Weighted cluster bounds for the two-orbital Hubbard model on the honeycomb lattice at n = 2

Spin-½ electrons move on an infinite two-dimensional lattice with sites A and B in each cell. Each site i also has a second orbital, labelled i′. Each cell's bonds, with the far end's cell offset in brackets, are A–B, B–A(1,0), B–A(0,1). Each site has three bonds.

  H = Σ_bonds [−t T_ij − t′ T_i′j′] + Σ_sites [(U/2) q_i² + (U₂/2) q_i′² + U′ q_i q_i′],

with T_ij = Σ_σ (c†_iσ c_jσ + h.c.) and q_i = n_i − 1. Here t = 1, t′ = 0.5, U = 2, U₂ = 2 and U′ = 2. There are n = 2 electrons per site, or 4 per cell, and e is the ground-state energy per site. How well do clusters of 2 to 4 sites bound e from below?

Bounds are rounded outwards (lower ones down, upper ones up), and levels are rounded down unless marked “about”. Unless stated otherwise, gaps and percentages come from the printed numbers.

Single bonds. Sharing each site's terms equally among its bonds writes H as a sum of two-site operators h.
  3 per cell: h = −T_12 − 0.5 T_1′2′ + (1/3)(q_1² + q_1′² + q_2² + q_2′²) + (2/3)(q_1 q_1′ + q_2 q_2′). With N = 0 to 8 electrons the lowest levels are 8/3, 2/3, 1 − (1/3)√37 ≥ −1.0276, −1.9163, −2.4897, −1.9163, 1 − (1/3)√37 ≥ −1.0276, 2/3 and 8/3.
The minima add, so e ≥ 3 × (−2.4897)/2 ≥ −3.7346.

Upper bounds come from trial states. Uncorrelated sites, filled at random so as to minimize just the on-site terms, have energy 0. A Hartree–Fock state (local spins up to 0.34 per orbital, hardly any net spin) gives e ≤ −1.4114. Separate strips holding 13/15 of the bonds, in matrix-product states of bond dimension 50, give e ≤ −0.9983. A gap is the distance from a lower bound to −1.4114, relative to the energy 1.4114 gained over the uncorrelated sites.

Anderson's clusters. Averaging a ground state over the lattice's symmetries keeps its energy and gives equivalent terms equal means. All sites are equivalent. So if a cluster operator h has the same total coefficient, for each type of term, as one cell of H, then 2e = ⟨h⟩, which is at least the lowest level λ of h over all sectors of particle number and Sᶻ. Particle–hole symmetry makes a chemical potential unnecessary. A cluster's means refer to the lowest state of h, or to a mixture if there are several. The table gives the lower bound on e when each total is shared equally, and when the shares are optimized. Sites are named by position, so B10 is site B of cell (1,0).
row | sites | shape | bonds | largest sector | equal weights | optimized | gap | seconds
(a) | A00 B00 A01 | path | 2 | 400 | −2.5272 | −2.4664 | 75% | 0.2
(b) | A00 B00 A01 A10 | star | 3 | 4900 | −2.0542 | −1.9254 | 36% | 11

Number the sites as listed, from 1. Row (a) has bonds 12 23. In its certificate, h is the sum over rows of the coefficient times the average of the operators.
operators | equal share | mean at equal shares (uncertified) | optimized coefficient, rounded
q_i², total 2:
  q_1², q_3² | 2/3 | 0.32 | 0.12
  q_2² | 1/3 | 0.46 | 1.88
q_i′², total 2:
  q_1′², q_3′² | 2/3 | 0.28 | 0.43
  q_2′² | 1/3 | 0.41 | 1.57
q_i q_i′, total 4:
  q_1 q_1′, q_3 q_3′ | 2/3 | −0.07 | 0.56
  q_2 q_2′ | 1/3 | −0.10 | 3.44
The terms that leave no choice add −3(T_12 + T_23)/2 − 1.5(T_1′2′ + T_2′3′)/2.
With 0, 1, 2, … electrons the lowest levels are about 8.00, 1.90, −1.76, −3.43, −4.66, −4.905, −4.933, −4.905, −4.66, −3.43, −1.76, 1.90, 8.00. The proved minimum gives e ≥ −4.9331/2 ≥ −2.4666. A separate certificate, not shown, has less rounded coefficients, and its own minimum over all particle numbers gives −2.4664. Equal weights let ⟨q_2²⟩ exceed ⟨q_1²⟩ by 0.14, and the optimum brings both to about 0.44.

Reweighting (a) gains 0.0608, or 5.4% of its gap at equal weights. By the unrounded bounds of separate runs, reweighting only q_i² with q_i′² gives 3% of that gain and only q_i q_i′ gives under 1%.

The gap 1.0550 of (a) splits among the terms of H by the difference of their uncertified means:
term | coefficient per site | mean in the bound | in the best trial state | part of the gap
T_ij | −1.5 | 1.353 | 1.050 | 0.455
T_i′j′ | −0.75 | 1.324 | 0.815 | 0.382
q_i² | 1 | 0.439 | 0.500 | 0.061
q_i′² | 1 | 0.397 | 0.274 | −0.123
q_i q_i′ | 2 | −0.140 | 0.000 | 0.280

Result: −1.9254 ≤ e ≤ −1.4114, a gap of 36%. The lower bound comes from row (b), by a separate certificate that is not shown.